Free energy of a spin-1/2 Heisenberg cluster on a 2×6 patch of the triangular lattice

Quantum spins a, b, c, d, e, f, g, h, i, j, k, l of size 1/2 have H = ΣJ S·S′ = a·b + a·h + e·f + e·l + g·h + k·l + 3 (a·g + b·c + b·h + b·i + c·d + c·i + c·j + d·e + d·j + d·k + e·k + f·l + h·i + i·j + j·k). With ħ and Boltzmann's constant 1, bound F = −T ln Z at T = 2.

Bounds are rounded outwards (lower ones down, upper ones up), and the gaps between them come from the printed numbers.

There are 2¹² = 4096 states. With X = S(S + 1) = 3/4, the means mₙ of Hⁿ over them are m₁ = 0, m₂ = ΣJ²XX′/3 = (6×(3/4)² + 15×9×(3/4)²)/3 = 423/16 and, with ten triangles, m₃ = (2/3)ΣΠ(JX) − ΣJ³XX′/6 = (2/3)(4×81/64 + 6×729/64) − (3699/16)/6 = 333/32. Exact integer traces give the next ones as 458157/256, 398085/256, 713139171/4096, 1501528791/8192.

Adding angular momenta, a·(b + h) ≥ −1, 3 a·g ≥ −9/4, 3 c·(b + d + i + j) ≥ −9/2, 3 (b·h + b·i + h·i) ≥ −9/4, 3 (d·e + d·k + e·k) ≥ −9/4, 3 j·(d + i + k) ≥ −15/4, e·(f + l) ≥ −1, 3 f·l ≥ −9/4, g·h ≥ −3/4 and k·l ≥ −3/4, so H ≥ −83/4. Parallel spins give the ceiling 51/4.

Z/4096 is the mean over the spectrum of φ(x) = exp(−(1/2)x), whose derivatives alternate in sign. A Gauss, Radau or Lobatto rule replaces the spectrum by a few weighted nodes with the same first K moments. It fixes none, one or both of those two ends as nodes, and the others are the roots of an orthogonal polynomial. By Hermite's remainder it overestimates Z if it has a node at −83/4, and otherwise underestimates it.
K = 2: Radau gives (423/7312) φ(−83/4) + 0.9421 φ(423/332) ≈ 1854 + 0.5, so F ≥ −31.687.
   Radau gives (289/336) φ(−141/68) + (47/336) φ(51/4) ≈ 2.4256 + 0.0002, so F ≤ −18.407.
K = 3: Lobatto gives 0.0219246 φ(−83/4) + 0.8782 φ(−0.9319) + 0.09987 φ(51/4) ≈ 702.6 + 1.4 + 0.0002, so F ≥ −29.750.
   Gauss, from the roots of 752x² − 296x − 19881, gives 0.51912 φ(−4.9487) + 0.4809 φ(5.342) ≈ 6.164 + 0.033, so F ≤ −20.283.
K = 4: Radau, from the roots of 531504x² − 1308680x − 12650805, gives 0.0057564 φ(−83/4) + 0.60688 φ(−3.801) + 0.38736 φ(6.263) ≈ 184.48 + 4.06 + 0.02, so F ≥ −27.115.
   Radau, from the roots of 49296x² + 177640x − 894687, gives 0.3520 φ(−6.427) + 0.6045 φ(2.824) + 0.04354 φ(51/4) ≈ 8.753 + 0.147 + 7×10⁻⁵, so F ≤ −21.007.
K = 5: Lobatto, from the roots of x² + 1.6983x − 19.925, gives 0.002205 φ(−83/4) + 0.4351 φ(−5.393) + 0.5281 φ(3.695) + 0.03460 φ(51/4) ≈ 70.67 + 6.45 + 0.08 + 6×10⁻⁵, so F ≥ −25.329.
   Gauss, from the roots of x³ − 0.52958x² − 67.486x + 3.5944, gives 0.2035 φ(−7.982) + 0.6082 φ(0.05324) + 0.1883 φ(8.458) ≈ 11.01 + 0.59 + 0.003, so F ≤ −21.538.
K = 6: Radau, from the roots of x³ − 3.099x² − 61.16x + 64.76, gives 0.0007580 φ(−83/4) + 0.2741 φ(−6.985) + 0.5773 φ(1.023) + 0.1478 φ(9.060) ≈ 24.29 + 9.01 + 0.35 + 0.002, so F ≥ −23.668.
   Radau, from the roots of x³ + 5.0818x² − 47.265x − 98.248, gives 0.124655 φ(−9.0919) + 0.537354 φ(−1.8455) + 0.316831 φ(5.8555) + 0.0211603 φ(51/4) ≈ 11.75 + 1.35 + 0.02 + 4×10⁻⁵, so F ≤ −21.783.

Twenty traces took 30 s. Gaps are relative to −T ln 4096 − F, which is 5.38 at the last row's midpoint, and some odd K are skipped.
K | F ≥ | F ≤ | gap
6 | −23.668 | −21.783 | 35%
7 | −22.740 | −21.920 | 15%
8 | −22.268 | −21.979 | 5.4%
9 | −22.101 | −22.005 | 1.8%
10 | −22.044 | −22.014 | 0.56%
12 | −22.0217 | −22.0194 | 0.043%
14 | −22.02003 | −22.01989 | 0.0026%
16 | −22.0199267 | −22.0199202 | 0.00012%
17 | −22.0199226 | −22.0199213 | 2.4×10⁻⁵%
For the lower bound at K = 6, the bond-by-bond floor −153/4 gives −32.962, and the floor −15.63 from a certified diagonalization gives −22.560.

The susceptibility has χT = tr M²e^(−H/T)/Z, with M = ΣSᶻ. The same rules bound that trace, on the spectrum weighted by M², and it is divided by the opposite bound on Z. The mean of M² over all states is ΣX/3 = 3, that of M²H is (2/9)ΣJXX′ = 51/8, and higher powers of H give 185/2, 66615/128, 1859249/256, 118229291/2048. With K = 12:
T | F ≥ | F ≤ | χT ≥ | χT ≤
8 | −68.146 | −68.145 | 2.307 | 2.308
4 | −36.320 | −36.319 | 1.802 | 1.803
2 | −22.022 | −22.019 | 1.152 | 1.156
1 | −17.36 | −16.71 | 0.26 | 1.20
1/2 | −18.79 | −15.01 | 5×10⁻⁵ | no useful bound